The anatomy of a DQG certificate for isocyanogen (CNCN) with C2–N2 at 1.4 Å, (12e, 11o)

The model geometry is linear, with these bond lengths in Å: C1–N1 1.16; C1–N2 1.31; C2–N2 1.19. From there C2–N2 is set to 1.4 Å, the pieces moving rigidly. H is the Coulomb Hamiltonian of 12 electrons in the 11 natural orbitals of a ¹A₁ CASSCF/STO-3G solution, with 7 inner orbitals (7 a₁) kept full. This finite model is defined by its integrals in double precision, and its lower bounds say nothing about the continuum.

Orbitals (C2v labels; main atomic weights):
1 (a₁): σ(C2–N2); C2 2s 39%, N2 2p 32%
2 (a₁): σ on C2; C2 2s 48%, C2 2p 39%
3 (b₁), 4 (b₂): π(C1–N1, C1–N2); C1 2p 42%, N2 2p 28%
5 (b₁), 6 (b₂): π(C1–N1, C2–N2); N2 2p 40%, N1 2p 28%, C2 2p 24%
7 (b₁), 8 (b₂): π*(C2–N2); C2 2p 65%, N2 2p 18%
9 (b₁), 10 (b₂): π*(C1–N1, C1–N2); C1 2p 46%, N1 2p 35%
11 (a₁): σ*(C2–N2); C2 2p 52%, N2 2s 26%

The determinant Φ with occupations |22222200000⟩ lies at −182.1005 hartree. E is H's lowest singlet eigenvalue, in millihartree (mEh) from there, and −E will be called the correlation energy. Which spin and symmetry blocks of the D, Q and G conditions carry the lower bound, and which squares hold its slack?

Energy bounds are rounded outwards (lower ones down, upper ones up). The gaps and percentages that follow come from the printed numbers, except the channels' shares in Φ and Ψ, which are rounded to add up to 100%.

⟨H⟩ is linear in the one- and two-electron density matrices (the moments), so its minimum under conditions that every state obeys is a lower bound, here certified in interval arithmetic. The minimizing moments are called the optimum. With annihilators a, occupations n = a†a and their total N, ⟨B†B⟩ ≥ 0 for any linear combination B of monomials aa (D), a†a† (Q) or a†a (G). The moments are spin-invariant, and obey the sum rules ⟨X(N − 12)⟩ = ⟨XS_z⟩ = 0 for X = 1 or a†a. So the 12 electrons form 21 singlet and 45 triplet pairs, and the 10 holes 15 and 30. The singlet operators are P(p,q) = (a_p↑a_q↓ + a_q↑a_p↓)/√2, P(p,p) = a_p↑a_p↓ and C(p,q) = (a†_p↑a_q↑ + a†_p↓a_q↓)/√2, and the triplets are represented by R(p,q) = a_p↑a_q↑ and M(p,q) = a†_p↑a_q↓. Each condition thus splits into a singlet and a triplet channel, which are matrices with a row for each operator.

Full CI (15,512 ¹A₁ functions) gives a state Ψ with the leading weights |22222200000⟩ 0.806, |22221111000⟩ 0.022, |22220220000⟩ 0.016, |22222002000⟩ 0.016, |22121210100⟩ 0.011, |22212101010⟩ 0.011 and occupations 1.979, 1.952, 1.942, 1.942, 1.881, 1.881, 0.127, 0.127, 0.069, 0.069, 0.033. Ψ proves E ≤ −258.8 and is numerically exact, so a lower bound's gap to that is its own slack. DQG gives E ≥ −306.4 in 6.0 s, a gap of 47.6 mEh, or 18% of the correlation energy.

The multipliers found write H − L = Σ w B†B, with L the bound and w ≥ 0 in mEh, up to the sum rules and the spin average. So in Φ the squares add up to −L = 306.4 mEh. These are the largest, with the leading terms of each normalized B (all such details are uncertified).
block | terms of B that annihilate Φ | its other terms | w | ⟨B†B⟩ in Φ | product
G singlet A₁ | 0.41 C(1,11) + 0.33 C(5,9) − 0.33 C(6,10) + … | −0.14 C(2,2) + 0.13 C(9,5) − 0.13 C(10,6) − 0.11 C(7,3) − 0.11 C(8,4) + … | 1271 | 0.093 | 118
G singlet A₁ | 0.56 C(3,9) − 0.56 C(4,10) + 0.20 C(5,9) + … | 0.15 C(9,3) − 0.15 C(10,4) + 0.10 C(3,3) + 0.10 C(4,4) − 0.09 C(7,5) + … | 751 | 0.073 | 54.8
G singlet A₁ | 0.29 C(11,11) − 0.27 C(3,5) − 0.27 C(4,6) + … | 0.24 C(2,2) + 0.22 C(1,1) − 0.19 C(3,3) − 0.19 C(4,4) − 0.10 C(7,5) + … | 1876 | 0.021 | 39.4
Q singlet A₁ | 0.64 P†(2,2) − 0.58 P†(1,2) + 0.38 P†(1,1) + … | 0.12 P†(7,7) + 0.12 P†(8,8) + 0.06 P†(11,11) + 0.05 P†(7,9) − 0.05 P†(8,10) + … | 595 | 0.040 | 23.8
That is 77% of the sum.

In Ψ they add up to the gap, and the bound would be exact if every B annihilated Ψ. These are the largest there.
block | terms of B that annihilate Φ | its other terms | w | ⟨B†B⟩ in Ψ | product
G singlet A₁ | 0.41 C(1,11) + 0.33 C(5,9) − 0.33 C(6,10) + … | −0.14 C(2,2) + 0.13 C(9,5) − 0.13 C(10,6) − 0.11 C(7,3) − 0.11 C(8,4) + … | 1271 | 0.0031 | 3.94
G singlet A₁ | 0.29 C(11,11) − 0.27 C(3,5) − 0.27 C(4,6) + … | 0.24 C(2,2) + 0.22 C(1,1) − 0.19 C(3,3) − 0.19 C(4,4) − 0.10 C(7,5) + … | 1876 | 0.0021 | 3.94
G singlet A₁ | 0.56 C(3,9) − 0.56 C(4,10) + 0.20 C(5,9) + … | 0.15 C(9,3) − 0.15 C(10,4) + 0.10 C(3,3) + 0.10 C(4,4) − 0.09 C(7,5) + … | 751 | 0.0042 | 3.15
Q singlet A₁ | 0.64 P†(2,2) − 0.58 P†(1,2) + 0.38 P†(1,1) + … | 0.12 P†(7,7) + 0.12 P†(8,8) + 0.06 P†(11,11) + 0.05 P†(7,9) − 0.05 P†(8,10) + … | 595 | 0.0031 | 1.84
That is 27% of the sum.

Each channel's share of those two sums, over all its squares before rounding, and the bound without it:
channel | rows | in Φ | in Ψ | E ≥ without it | factor on the gap
D singlet | 66 | 4% | 5% | −311.1 | ×1.10
D triplet | 55 | < 1% | 2% | −306.9 | ×1.01
Q singlet | 66 | 13% | 14% | −334.7 | ×1.59
Q triplet | 55 | 1% | 6% | −310.9 | ×1.09
G singlet | 121 | 72% | 54% | −3470 | ×67.5
G triplet | 121 | 10% | 19% | −334.5 | ×1.59

Without the G singlet, the optimum violates G, for example on orbitals 5, 6 [π(C1–N1, C2–N2)]. Take B₁ = a†₅↑a₆↑ and B₂ = a†₅↓a₆↓.
rounded mean of | Ψ | optimum
B₁†B₁ = (1−n₅↑)n₆↑ = n₆↑ − n₅↑n₆↑ | 0.051 | 0.031
B₂†B₂ = (1−n₅↓)n₆↓ = n₆↓ − n₅↓n₆↓ | 0.051 | 0.031
B₁†B₂ = a†₆↑a₅↑a†₅↓a₆↓ = −a†₅↓a†₆↑a₆↓a₅↑ | 0.006 | −0.100
In the last column the cross term's size exceeds the Cauchy–Schwarz limit √(0.031×0.031) = 0.031. For B = B₁ + B₂, ⟨B†B⟩ = 0.031 + 0.031 − 2×0.100 = −0.138, against 0.114 in Ψ.

Without the Q singlet, the optimum violates Q, for example on orbitals 2 [σ on C2], 5 [π(C1–N1, C2–N2)] and 7 [π*(C2–N2)]. Take B₁ = a†₇↑a†₇↓, B₂ = a†₅↑a†₅↓ and B₃ = a†₂↑a†₂↓.
rounded mean of | Ψ | optimum
B₁†B₁ = (1−n₇↑)(1−n₇↓) = 1 − n₇↑ − n₇↓ + n₇↑n₇↓ | 0.905 | 0.881
B₂†B₂ = (1−n₅↑)(1−n₅↓) = 1 − n₅↑ − n₅↓ + n₅↑n₅↓ | 0.026 | 0.038
B₃†B₃ = (1−n₂↑)(1−n₂↓) = 1 − n₂↑ − n₂↓ + n₂↑n₂↓ | 0.017 | 0.021
B₁†B₂ = a₇↓a₇↑a†₅↑a†₅↓ = a†₅↑a†₅↓a₇↓a₇↑ | −0.124 | −0.180
B₁†B₃ = a₇↓a₇↑a†₂↑a†₂↓ = a†₂↑a†₂↓a₇↓a₇↑ | −0.071 | −0.139
B₂†B₃ = a₅↓a₅↑a†₂↑a†₂↓ = a†₂↑a†₂↓a₅↓a₅↑ | 0.010 | −0.006
For B = B₁ + 2B₂ + 2B₃, the last column gives ⟨B†B⟩ = 0.881 + 4×0.038 + 4×0.021 − 4×0.180 − 4×0.139 − 8×0.006 = −0.207, against 0.377 in Ψ.

Without the G triplet, the optimum violates G, for example on orbitals 1 [σ(C2–N2)] and 2 [σ on C2]. Take B₁ = a†₂↑a₁↓ and B₂ = a†₁↑a₂↓.
rounded mean of | Ψ | optimum
B₁†B₁ = n₁↓(1−n₂↑) = n₁↓ − n₁↓n₂↑ | 0.022 | 0.022
B₂†B₂ = (1−n₁↑)n₂↓ = n₂↓ − n₁↑n₂↓ | 0.008 | 0.000
B₁†B₂ = a†₁↓a₂↑a†₁↑a₂↓ = −a†₁↑a†₁↓a₂↓a₂↑ | −0.005 | −0.020
In the last column B₂ has a mean square of about zero, which by Cauchy–Schwarz leaves no room for such a cross term. For B = B₁ + B₂, ⟨B†B⟩ = 0.022 + 0.000 − 2×0.020 = −0.018, against 0.020 in Ψ.

Without the D singlet, the optimum violates D, for example on orbitals 5 [π(C1–N1, C2–N2)] and 7, 8 [π*(C2–N2)]. Take B₁ = a₅↓a₅↑, B₂ = a₈↓a₈↑ and B₃ = a₇↓a₇↑.
rounded mean of | Ψ | optimum
B₁†B₁ = n₅↑n₅↓ | 0.906 | 0.899
B₂†B₂ = n₈↑n₈↓ | 0.032 | 0.039
B₃†B₃ = n₇↑n₇↓ | 0.032 | 0.039
B₁†B₂ = a†₅↑a†₅↓a₈↓a₈↑ | −0.012 | −0.006
B₁†B₃ = a†₅↑a†₅↓a₇↓a₇↑ | −0.124 | −0.166
B₂†B₃ = a†₈↑a†₈↓a₇↓a₇↑ | 0.010 | −0.025
For B = B₁ + 3B₂ + 5B₃, the last column gives ⟨B†B⟩ = 0.899 + 9×0.039 + 25×0.039 − 6×0.006 − 10×0.166 − 30×0.025 = −0.221, against 0.982 in Ψ.

Without the Q triplet, the optimum violates Q, for example on orbitals 3 [π(C1–N1, C1–N2)], 5 [π(C1–N1, C2–N2)], 7 [π*(C2–N2)] and 9 [π*(C1–N1, C1–N2)]. Take B₁ = a†₅↑a†₇↑ and B₂ = a†₃↑a†₉↑.
rounded mean of | Ψ | optimum
B₁†B₁ = (1−n₅↑)(1−n₇↑) = 1 − n₅↑ − n₇↑ + n₅↑n₇↑ | 0.019 | 0.008
B₂†B₂ = (1−n₃↑)(1−n₉↑) = 1 − n₃↑ − n₉↑ + n₃↑n₉↑ | 0.014 | 0.005
B₁†B₂ = a₇↑a₅↑a†₃↑a†₉↑ = a†₃↑a†₉↑a₇↑a₅↑ | 0.012 | 0.011
In the last column the cross term's size exceeds the Cauchy–Schwarz limit √(0.008×0.005) = 0.006. For B = B₁ − B₂, ⟨B†B⟩ = 0.008 + 0.005 − 2×0.011 = −0.009, against 0.009 in Ψ.

Dropping a single symmetry block of G gives these lower bounds, and factors on the gap.
symmetry | rows | singlet | triplet
A₁ | 41 | −3426 (×66.5) | −331.7 (×1.53)
A₂ | 32 | −316.5 (×1.21) | −307.2 (×1.02)
B₁ | 24 | −315.3 (×1.19) | −306.8 (×1.01)
B₂ | 24 | −315.3 (×1.19) | −306.8 (×1.01)